Three-index conditions on a few orbitals: the cyclopropyl radical (C₃H₅) with C2–H3 and C3–H4 at 2.2 Å, (5e, 5o)

The model geometry is Cs, with these bond lengths in Å: C1–C2, C1–C3 1.47; C2–C3 1.53; C1–H1 1.08; C2–H2, C3–H5 1.09; C2–H3, C3–H4 1.09. Angles: H2–C2–C3 117°, H3–C2–C3 119°, H1–C1–C2 132°. Dihedrals: C1–C2–C3–H4 108°, H2–C2–C3–C1 109°, H1–C1–C2–C3 about −123°. From there C2–H3 and C3–H4 are set to 2.2 Å, the pieces moving rigidly. H is the Coulomb Hamiltonian of 5 electrons in the 5 natural orbitals of a ²A′ CASSCF/cc-pVDZ solution, with 9 inner orbitals (6 a′, 3 a″) kept full. This finite model is defined by its integrals in double precision, and its lower bounds say nothing about the continuum.

Orbitals (Cs labels; main atomic weights):
1 (a′): σ(C2–H3, C3–H4); C2/C3 2p 49%, H3/H4 1s 21%
2 (a″): σ(C2–H3, C3–H4); H3/H4 1s 59%, C2/C3 2p 33%
3 (a′): nonbonding; H3/H4 1s 49%, C1 2p 43%
4 (a″): σ*(C2–H3, C3–H4); C2/C3 2p 45%, H3/H4 1s 40%
5 (a′): σ*(C2–H3, C3–H4); C2/C3 2p 32%, H3/H4 1s 29%, C1 2p 26%

The determinant Φ with occupations |22100⟩ and unpaired spins up lies at −116.0370 hartree. E is H's lowest doublet eigenvalue, in millihartree (mEh) from there, and −E will be called the correlation energy. On which orbitals must T1 and T2′ be imposed to mend the DQG lower bound?

Energy bounds are rounded outwards (lower ones down, upper ones up). The gaps and percentages that follow come from the printed numbers.

⟨H⟩ is linear in the one- and two-electron density matrices (the moments), so its minimum under conditions that every state obeys is a lower bound, here certified in interval arithmetic. The minimizing moments are called the optimum. With annihilators a, occupations n = a†a and their total N, ⟨B†B⟩ ≥ 0 for any linear combination B of monomials aa (D), a†a† (Q) or a†a (G). For aaa (T1) or a†aa (T2), the three-electron terms cancel in ⟨B†B + BB†⟩ ≥ 0. T2′ is ⟨B†B + CC†⟩ ≥ 0, where C is of type a†aa and B adds single annihilators to it. With S_z = S = 1/2, the sum rules are ⟨X(N↑ − 3)⟩ = ⟨X(N↓ − 2)⟩ = ⟨XS₊⟩ = 0 for X = 1 or a†a.

Full CI (39 ²A′ functions) gives a state Ψ with the leading weights |22100⟩ 0.653, |21110⟩ 0.075, |11111⟩ 0.063, |12101⟩ 0.051, |20120⟩ 0.036, |20102⟩ 0.021 and occupations 1.786, 1.632, 1.008, 0.305, 0.269. Ψ proves E ≤ −161.2342 and is numerically exact, so a lower bound's gap to that is its own slack. DQG gives E ≥ −166.14 in 0.07 s, a gap of 4.9058 mEh, or 3.0% of the correlation energy.

Restricted to k orbitals, T1 and T2′ are matrices with one row for each operator, or C(2k,3) + 2k C(2k,2) + 2k rows. The DQG optimum, with (uncertified) occupations 1.789, 1.614, 1.015, 0.308, 0.274, violates them by over 10⁻⁵ on 1 of the 10 pairs, 7 of the 10 triples and 5 of the 5 quadruples of orbitals. An eigenvalue is the least value of a condition's mean square over B with coefficients of norm 1. Each line below adds the conditions on one of the most violated sets to DQG, or on all sets of a size at once, as separate matrices.
orbitals | rows | lowest eigenvalue | E ≥ | DQG gap closed
{1,3} | 32 | −0.0028 | −166.14 | 0%
{1,3,5} | 116 | −0.027 | −165.48 | 13%
{1,2,3} | 116 | −0.016 | −165.93 | 4.3%
{2,3,4} | 116 | −0.0096 | −166.05 | 1.8%
{1,2,3,5} | 288 | −0.039 | −164.48 | 34%
{1,3,4,5} | 288 | −0.036 | −164.64 | 31%
{1,2,3,4} | 288 | −0.035 | −164.58 | 32%
{2,3,4,5} | 288 | −0.019 | −164.74 | 29%
all pairs | 320 | – | −166.14 | 0%
all triples | 1160 | – | −165.32 | 17%
all quadruples | 1440 | – | −163.25 | 59%

Now grow the best of those quadruples, 1, 2 [σ(C2–H3, C3–H4)], 3 [nonbonding] and 5 [σ*(C2–H3, C3–H4)], by adding each time the orbital that exposes the lowest eigenvalue. The DQG optimum violates T1 on the set. Take B₁ = a₅↑a₃↓a₂↓, B₂ = a₅↑a₂↓a₁↓ and B₃ = a₃↓a₃↑a₂↓ (braces are anticommutators).
rounded mean of | Ψ | DQG
{B₁†, B₁} = n₂↓n₃↓n₅↑ + (1−n₂↓)(1−n₃↓)(1−n₅↑) = 1 − n₂↓ − n₃↓ − n₅↑ + n₂↓n₃↓ + n₂↓n₅↑ + n₃↓n₅↑ | 0.103 | 0.066
{B₂†, B₂} = n₁↓n₂↓n₅↑ + (1−n₁↓)(1−n₂↓)(1−n₅↑) | 0.016 | 0.012
{B₃†, B₃} = n₂↓n₃↑n₃↓ + (1−n₂↓)(1−n₃↑)(1−n₃↓) | 0.018 | 0.009
{B₁†, B₂} = −[n₂↓n₅↑ − (1−n₂↓)(1−n₅↑)]a†₃↓a₁↓ = (1 − n₂↓ − n₅↑)a†₃↓a₁↓ | −0.011 | −0.012
{B₁†, B₃} = −[n₂↓n₃↓ − (1−n₂↓)(1−n₃↓)]a†₅↑a₃↑ = (1 − n₂↓ − n₃↓)a†₅↑a₃↑ | −0.026 | −0.024
{B₂†, B₃} = −[n₂↓ + (1−n₂↓)]a†₁↓a†₅↑a₃↓a₃↑ = −a†₁↓a†₅↑a₃↓a₃↑ | −0.003 | −0.013
For B = B₁ + 2B₂ + 2B₃, the last column gives ⟨B†B + BB†⟩ = 0.066 + 4×0.012 + 4×0.009 − 4×0.012 − 4×0.024 − 8×0.013 = −0.098, against 0.067 in Ψ.
The DQG optimum violates T2′ on the set. Take B₁ = a†₂↓a₃↓a₂↑, B₂ = a†₁↓a₃↓a₁↑ and B₃ = a†₁↓a₃↓a₃↑.
rounded mean of | Ψ | DQG
{B₁†, B₁} = n₂↑(1−n₂↓)n₃↓ + (1−n₂↑)n₂↓(1−n₃↓) = n₂↓ − n₂↑n₂↓ + n₂↑n₃↓ − n₂↓n₃↓ | 0.0982 | 0.1136
{B₂†, B₂} = n₁↑(1−n₁↓)n₃↓ + (1−n₁↑)n₁↓(1−n₃↓) | 0.0960 | 0.0754
{B₃†, B₃} = (1−n₁↓)n₃↑n₃↓ + n₁↓(1−n₃↑)(1−n₃↓) | 0.0269 | 0.0151
{B₁†, B₂} = [n₃↓ + (1−n₃↓)]a†₁↓a†₂↑a₂↓a₁↑ = a†₁↓a†₂↑a₂↓a₁↑ | −0.0328 | −0.0234
{B₁†, B₃} = −[n₃↓ + (1−n₃↓)]a†₁↓a†₂↑a₃↑a₂↓ = −a†₁↓a†₂↑a₃↑a₂↓ | −0.0294 | −0.0321
{B₂†, B₃} = [(1−n₁↓)n₃↓ − n₁↓(1−n₃↓)]a†₁↑a₃↑ = −(n₁↓ − n₃↓)a†₁↑a₃↑ | 0.0163 | 0.0338
For B = B₁ − B₂ + 4B₃, the last column gives ⟨B†B + BB†⟩ = 0.1136 + 0.0754 + 16×0.0151 + 2×0.0234 − 8×0.0321 − 8×0.0338 = −0.0498, against 0.3246 in Ψ. With 288 rows on {1,2,3,5} (0.2 s), E ≥ −164.48: 34% of the DQG gap is closed.

Orbital 4 [σ*(C2–H3, C3–H4)] comes last. The previous optimum violates T1 on the enlarged set. Take B₁ = a₃↑a₂↓a₁↑, B₂ = a₃↓a₂↑a₁↑ and B₃ = a₄↓a₃↑a₁↑.
rounded mean of | Ψ | optimum
{B₁†, B₁} = n₁↑n₂↓n₃↑ + (1−n₁↑)(1−n₂↓)(1−n₃↑) = 1 − n₁↑ − n₂↓ − n₃↑ + n₁↑n₂↓ + n₁↑n₃↑ + n₂↓n₃↑ | 0.7082 | 0.7099
{B₂†, B₂} = n₁↑n₂↑n₃↓ + (1−n₁↑)(1−n₂↑)(1−n₃↓) | 0.0965 | 0.0886
{B₃†, B₃} = n₁↑n₃↑n₄↓ + (1−n₁↑)(1−n₃↑)(1−n₄↓) | 0.0711 | 0.0551
{B₁†, B₂} = [n₁↑ + (1−n₁↑)]a†₂↓a†₃↑a₃↓a₂↑ = a†₂↓a†₃↑a₃↓a₂↑ | −0.0215 | −0.0249
{B₁†, B₃} = −[n₁↑n₃↑ − (1−n₁↑)(1−n₃↑)]a†₂↓a₄↓ = (1 − n₁↑ − n₃↑)a†₂↓a₄↓ | 0.1208 | 0.1186
{B₂†, B₃} = [n₁↑ + (1−n₁↑)]a†₂↑a†₃↓a₄↓a₃↑ = a†₂↑a†₃↓a₄↓a₃↑ | −0.0703 | −0.0660
For B = B₁ − 3B₂ − 5B₃, the last column gives ⟨B†B + BB†⟩ = 0.7099 + 9×0.0886 + 25×0.0551 + 6×0.0249 − 10×0.1186 − 30×0.0660 = −0.1318, against 0.1662 in Ψ. With 580 rows on {1,2,3,4,5} (0.6 s), E ≥ −161.2784: 99.1% of the DQG gap is closed, and 0.0442 mEh (0.027% of the correlation energy) is left.

Leaving one orbital out loses part of the full gain, from DQG to T1 and T2′ on all orbitals:
orbital | occupation in Ψ | E ≥ | share of the full gain lost
1 [σ(C2–H3, C3–H4)] | 1.786 | −164.74 | 71%
2 [σ(C2–H3, C3–H4)] | 1.632 | −164.64 | 69%
3 [nonbonding] | 1.008 | −165.06 | 78%
4 [σ*(C2–H3, C3–H4)] | 0.305 | −164.48 | 66%
5 [σ*(C2–H3, C3–H4)] | 0.269 | −164.58 | 68%